A Delsarte–Yudin test of a set of 3 × 3 × 3 product states as a ground state of 1/r⁶ on ℂP⁷

N = 27 pure states of a system with 8 levels act as classical particles. Unit vectors x and y have the distance r = √(1 − |⟨x,y⟩|²). The energy E sums 1/r⁶ over all 351 pairs, and E₀ is its minimum. The candidate is the products of one each of a qubit's 3 trine states, a qubit's 3 trine states and a qubit's 3 trine states.

Bounds are rounded outwards (lower ones down, upper ones up). Unlike other decimals, differences from a bound (also as percentages) use its printed value.

Squared overlaps multiply. Within the factors they are 1 (×1), 1/4 (×2); 1 (×1), 1/4 (×2); 1 (×1), 1/4 (×2).

With t = |⟨x,y⟩|², a pair has f(t) = 1/(1 − t)³. The zonal polynomials of ℂP⁷ are P₁ = (8t − 1)/7, P₂ = (45t² − 18t + 1)/28, P₃ = (220t³ − 165t² + 30t − 1)/84, P₄ = (1001t⁴ − 1144t³ + 396t² − 44t + 1)/210, P₅ = (4368t⁵ − 6825t⁴ + 3640t³ − 780t² + 60t − 1)/462, … Decimals are calculated from unrounded values, and then rounded.
t | partners n | f | P₁ | P₂ | P₃ | P₄ | P₅
1/64 | 8 | 262144/250047 | −1/8 | 427/16384 | −1781/262144 | 0.0019280 | −0.00051828
1/16 | 12 | 4096/3375 | −1/14 | 13/7168 | 97/28672 | −2041/917504 | 1343/1261568
1/4 | 6 | 64/27 | 1/7 | −11/448 | −1/224 | 67/17920 | −23/39424
So E/N = ½ Σ n f = 18.586. The candidate's structure factors S_k = 1 + Σ n P_k are S₁ = 0, S₂ = 15525/14336, S₃ = 220077/229376, S₄ = 1.0112, S₅ = 1.0051, so it's a 1-design. Any configuration's S_k are sums of squares, and for h = Σ c_k P_k,
2E/N = 27c₀ − h(1) + Σ n (f − h) + Σ_(k≥1) c_k S_k.
A bound needs h ≤ f and c₁, c₂, … ≥ 0.

Interpolating f at its own 1/64, 1/64, 1/16, 1/16, 1/4, 1/4 gives Newton coefficients 262144/250047, 3.1951, 7.0462, 12.733, 28.454, 56.954, and h = 1.72 + 8.3626 P₁ + 20.089 P₂ + 27.219 P₃ + 19.785 P₄ + 6.0239 P₅. It proves E₀/N ≥ −18.38, and misses the candidate by (c₂S₂ + c₃S₃ + c₄S₄ + c₅S₅)/2 ≈ 37.0.

With S₁ = 0 the 26 partners have the mean t = 19/208, so Jensen's inequality suggests a tangent nearby. At t = 1/10, f = 1000/729 and f′ = 10000/2187, so the tangent is h = 3250/2187 + (8750/2187) P₁. The slack f − h = (100/2187)(t − 1/10)²(187 − 260t + 100t²)/(1 − t)³ is nonnegative on [0, 1). Hence E₀/N ≥ (27c₀ − h(1))/2 = (27 × 3250/2187 − 4000/729)/2, and
17.31 ≤ E₀/N ≤ 18.59.

These bounds differ by 1.28, which is 31% of the 4.16 saved over random positions. Of the slack, 19.7% comes from t = 1/64, 6.3% from t = 1/16 and 74.0% from t = 1/4. The candidate is not a ground state: numerical descent reaches a verified E/N ≤ 17.34, which is below the candidate's E/N by 1.25, or 98% of the gap. So 17.31 ≤ E₀/N ≤ 17.34.